Proving Temple's hypothesis for ¹Σ⁺, ³Σ⁺ and ³Π in LiHeH₂⁵⁺ (line with spacings R, 2R and R, R = 1.25 bohr)

Two electrons move in the continuum around fixed nuclei: Li, He, H(1) and H(2) lie on a line in that order, with spacings R, 2R and R, where R = 1.25. In atomic units Ĥ = h₁ + h₂ + 1/r₁₂, with h = −∇²/2 − 3/r_Li − 2/r_He − 1/r_H(1) − 1/r_H(2). Energies omit the nuclear repulsion, 1/1.25 + 6/1.25 + 2/2.5 + 2/3.75 + 3/3.75 + 3/5 ≈ 8.333. The point group is C∞v, of whose rotations about the z axis only multiples of 45° are used to sort the states. In each of the sectors ¹Σ⁺ (totally symmetric), ³Σ⁺ and ³Π (transforming like x), the levels are E₀ ≤ E₁ ≤ …, with each multiplet counted once. How much repulsion must a bound on E₁ keep for Temple's inequality to bound E₀?

Bounds are rounded outwards (lower ones and ρ down, upper ones up). Gaps and widths come from the printed numbers, and the gaps are rounded up.

For a normalized ψ of K symmetrized correlated Gaussians, λ = ⟨Ĥ⟩ is an upper bound and r = (Ĥ − λ)ψ is the residual. If λ < ρ ≤ E₁, then (Ĥ − E₀)(Ĥ − ρ) ≥ 0, which gives Temple's E₀ ≥ λ − ‖r‖²/(ρ − λ). Even with half its kinetic energy, h is certified to stay above −13.1. So with T the electrons' kinetic energy and any s > 0, Ĥ + c ≥ (T + s)/2 for c = 26.2 + s/2. Dividing the product by Ĥ + c discounts the residual's short wavelengths, and gives the weighted bound E₀ ≥ λ − μ(ρ + c)/(ρ − λ) for a certified μ ≥ 2⟨r|(T + s)⁻¹|r⟩. Both norms are rounded up far enough to cover the rounding of λ.

The states of h below −1.08 are counted by the eigenvalues above 1 of its Birman–Schwinger kernel. Expanding that in 2024 Sturmians, with a bound on the rest, shows that eigenvalue number 32 is at most 0.98, so there are only 31: 11×σ + 6×π + 3×δ + φ. Gaussian orbitals |i⟩ approximate those, and 2×π + 4×σ more, marked °, allow for correlation. Bounds on their residuals prove h ≥ Σ eᵢ|i⟩⟨i| − 1.08(1 − P), where P projects on all 39. These are the main ones used below, with their radius about the centre of charge, their mean inverse distance from each kind of centre (which shows where they sit) and their e:

orbital | √⟨r²⟩ | ⟨1/r_Li⟩ | ⟨1/r_He⟩ | ⟨1/r_H(1)⟩ | ⟨1/r_H(2)⟩ | e
1σ | 1.60 | 2.85 | 0.94 | 0.28 | 0.21 | −6.668
2σ | 1.01 | 1.09 | 2.09 | 0.38 | 0.26 | −4.672
1π | 1.78 | 0.85 | 0.78 | 0.30 | 0.22 | −2.934
3σ | 2.34 | 0.33 | 0.49 | 1.14 | 0.72 | −2.833
4σ | 2.5 | 0.75 | 0.55 | 0.34 | 0.29 | −2.482
5σ | 2.4 | 0.60 | 0.63 | 0.57 | 0.63 | −2.223
2π | 2.2 | 0.54 | 0.56 | 0.41 | 0.29 | −2.055
3π | 3.1 | 0.41 | 0.46 | 0.37 | 0.31 | −1.660
4π | 3.2 | 0.39 | 0.37 | 0.38 | 0.33 | −1.525
8σ | 3.6 | 0.35 | 0.42 | 0.34 | 0.37 | −1.452
5π | 4.0 | 0.32 | 0.34 | 0.29 | 0.23 | −1.235
8π° | 2.5 | 1.35 | 0.72 | 0.28 | 0.21 | −0.483
15σ° | 2.6 | 2.30 | 0.88 | 0.28 | 0.21 | −0.201

Without repulsion a configuration has its bare energy, the sum of its e. A state with an electron outside P is only known to lie above −6.668 − 1.08 = −7.748, a ceiling on every bound from these orbitals. Bazley's projection restores part of the repulsion: by Cauchy–Schwarz, 1/r₁₂ is at least the operator that is (Q r₁₂ Q)⁻¹ on a set Q of configurations and 0 elsewhere, so that replacement lowers every level. A bound is set either by an eigenvalue of the matrix inside Q or by something left outside. Q starts from the lowest two configurations. Each later step adds the lowest one outside if that holds the bound down, and otherwise the one that gains most at that step. The first few give a certificate: with their bare energies D on a diagonal and a rounded matrix M ≥ Q r₁₂ Q, completing squares in D + M⁻¹ − x leaves as many negative ones as there are eigenvalues below x. That is done with the exact M⁻¹ and shown rounded, without terms under 0.0005, and rounding M and x can leave it a little below the table's row for the same configurations. The conclusions use each table's last row, and not these short certificates. Each table also shows how far below λ the two bounds on E₀ fall with that ρ, rounded up.

¹Σ⁺ has 15·16/2 (σ⊗σ) + 8·9/2 (π⊗π) + 3·4/2 (δ⊗δ) + 1·2/2 (φ⊗φ) = 163 configurations. With K = 256 (39 s), λ = −11.7457423, ‖r‖² = 0.311, s = 5, c = 28.7 and μ = 1.64×10⁻⁶.

added to Q | its bare energy | ρ set by | ρ | ρ − λ | Temple gap | weighted gap
nothing |  | 1σ 2σ | −11.340 | 0.4057423 | 0.767 | 0.0000702
(1σ)² | −6.668 − 6.668 = −13.336 | 1σ 2σ | −11.340 | 0.4057423 | 0.767 | 0.0000702
1σ 2σ | −6.668 − 4.672 = −11.340 | Q's matrix | −10.441 | 1.3047423 | 0.239 | 0.0000230
1σ 5σ | −6.668 − 2.223 = −8.891 | Q's matrix | −10.426 | 1.3197423 | 0.236 | 0.0000228
1σ 3σ | −6.668 − 2.833 = −9.501 | Q's matrix | −10.414 | 1.3317423 | 0.234 | 0.0000226
1σ 15σ° | −6.668 − 0.201 = −6.869 | Q's matrix | −10.403 | 1.3427423 | 0.232 | 0.0000224
(2σ)² | −4.672 − 4.672 = −9.344 | Q's matrix | −10.396 | 1.3497423 | 0.231 | 0.0000223
all 163 |  | Q's matrix | −10.298 | 1.4477423 | 0.215 | 0.0000209

Dropping the repulsion already gives ρ > λ. For the first three, with x = −10.428:

rows of M | rows of M⁻¹, to four decimals | diagonal of D + M⁻¹ − x
0.781  −0.204  −0.050 | 1.3446  0.2351  0.0433 | −1.5634
−0.204  1.210  −0.234 | 0.2351  0.8810  0.0772 | −0.0310
−0.050  −0.234  2.823 | 0.0433  0.0772  0.3614 | 1.8984

The quadratic form is about 1.898(v₃ + 0.023v₁ + 0.041v₂)² − 1.564(v₁ − 0.149v₂)² + 0.0007v₂². Outside Q nothing is below 1σ 3σ at −9.501, so E₁ ≥ −10.428, against the table's −10.426.

³Σ⁺ has 15·14/2 (σ⊗σ) + 8·7/2 (π⊗π) + 3·2/2 (δ⊗δ) = 136 configurations. With K = 256 (30 s), λ = −10.5593012, ‖r‖² = 0.274, s = 5, c = 28.7 and μ = 3.15×10⁻⁶.

added to Q | its bare energy | ρ set by | ρ | ρ − λ | Temple gap | weighted gap
nothing |  | 1σ 3σ | −9.501 | 1.0583012 | 0.259 | 0.0000572
1σ 2σ | −6.668 − 4.672 = −11.340 | 1σ 3σ | −9.501 | 1.0583012 | 0.259 | 0.0000572
1σ 3σ | −6.668 − 2.833 = −9.501 | Q's matrix | −9.213 | 1.3463012 | 0.204 | 0.0000456
1σ 5σ | −6.668 − 2.223 = −8.891 | Q's matrix | −9.205 | 1.3543012 | 0.203 | 0.0000454
2σ 3σ | −4.672 − 2.833 = −7.505 | Q's matrix | −9.203 | 1.3563012 | 0.203 | 0.0000453
1σ 4σ | −6.668 − 2.482 = −9.150 | Q's matrix | −9.202 | 1.3573012 | 0.202 | 0.0000453
1σ 8σ | −6.668 − 1.452 = −8.120 | Q's matrix | −9.201 | 1.3583012 | 0.202 | 0.0000453
all 136 |  | Q's matrix | −9.197 | 1.3623012 | 0.202 | 0.0000451

Dropping the repulsion already gives ρ > λ. For the first three, with x = −9.206:

rows of M | rows of M⁻¹, to four decimals | diagonal of D + M⁻¹ − x
1.437  −0.174  −0.176 | 0.7084  0.0469  0.0559 | −1.4256
−0.174  3.502  −0.734 | 0.0469  0.3050  0.0816 | 0.0100
−0.176  −0.734  2.846 | 0.0559  0.0816  0.3759 | 0.6909

The quadratic form is about −1.426(v₁ − 0.033v₂ − 0.039v₃)² + 0.693(v₃ + 0.120v₂)² + 0.0015v₂². Outside Q nothing is below 1σ 4σ at −9.150, so E₁ ≥ −9.206, against the table's −9.205.

³Π has 15·8 (σ⊗π) + 8·3 (π⊗δ) + 3·1 (δ⊗φ) = 147 configurations. With K = 256 (46 s), λ = −8.880835, ‖r‖² = 0.337, s = 10, c = 31.2 and μ = 1.85×10⁻⁵. This ψ also reaches ³Φ, which Bazley's bound puts above −7.748.

added to Q | its bare energy | ρ set by | ρ | ρ − λ | Temple gap | weighted gap
nothing |  | 1σ 2π | −8.723 | 0.157835 | 2.14 | 0.002635
1σ 1π | −6.668 − 2.934 = −9.602 | 1σ 2π | −8.723 | 0.157835 | 2.14 | 0.002635
1σ 2π | −6.668 − 2.055 = −8.723 | 1σ 3π | −8.328 | 0.552835 | 0.610 | 0.000766
1σ 3π | −6.668 − 1.660 = −8.328 | Q's matrix | −8.302 | 0.578835 | 0.583 | 0.000732
1σ 8π° | −6.668 − 0.483 = −7.151 | Q's matrix | −8.298 | 0.582835 | 0.579 | 0.000727
1σ 4π | −6.668 − 1.525 = −8.193 | Q's matrix | −8.293 | 0.587835 | 0.574 | 0.000721
1σ 5π | −6.668 − 1.235 = −7.903 | Q's matrix | −8.290 | 0.590835 | 0.571 | 0.000718
all 147 |  | Q's matrix | −8.278 | 0.602835 | 0.560 | 0.000704

Dropping the repulsion already gives ρ > λ. For the first three, with x = −8.302:

rows of M | rows of M⁻¹, to four decimals | diagonal of D + M⁻¹ − x
1.552  −0.286  0.216 | 0.6612  0.0684  −0.0307 | −0.6388
−0.286  2.466  −0.666 | 0.0684  0.4370  0.0872 | 0.0160
0.216  −0.666  3.167 | −0.0307  0.0872  0.3362 | 0.3102

The quadratic form is about −0.639(v₁ − 0.107v₂ + 0.048v₃)² + 0.312(v₃ + 0.269v₂)² + 0.0007v₂². Outside Q nothing is below 1σ 4π at −8.193, so E₁ ≥ −8.302.

Below, E₀ is enclosed by λ and the smallest gap. Separate Ritz calculations bound E₁ from above. The width of E₀'s enclosure is given relative to the ionization energy (the ion's ground energy, from a separate trial function, less this level's upper bound: −6.660 + 11.745 = 5.085 for ¹Σ⁺, −6.660 + 10.559 = 3.899 for ³Σ⁺, −6.660 + 8.880 = 2.220 for ³Π).

sector | leading configurations of E₀ → E₁ (uncertified) | E₀ | width | E₁ | E₁ − E₀
¹Σ⁺ | (1σ)² (93%) → 1σ 2σ (91%) | [−11.7457632, −11.7457423] | 0.00041% | [−10.298, −10.204] | [1.447, 1.542]
³Σ⁺ | 1σ 2σ (99%) → 1σ 3σ (96%) | [−10.5593463, −10.5593012] | 0.0012% | [−9.197, −9.185] | [1.362, 1.375]
³Π | 1σ 1π (95%) → 1σ 2π (83%) | [−8.881539, −8.880835] | 0.032% | [−8.278, −8.259] | [0.602, 0.623]

The second Ritz value of ψ's Gaussians, −9.171 in ³Σ⁺, is above E₁ and would be a false ρ. The lowest triplet is ³Σ⁺, as the same methods give ³Π ≥ −8.881539, ³Δ ≥ −8.005 and at least −7.748 in every other sector.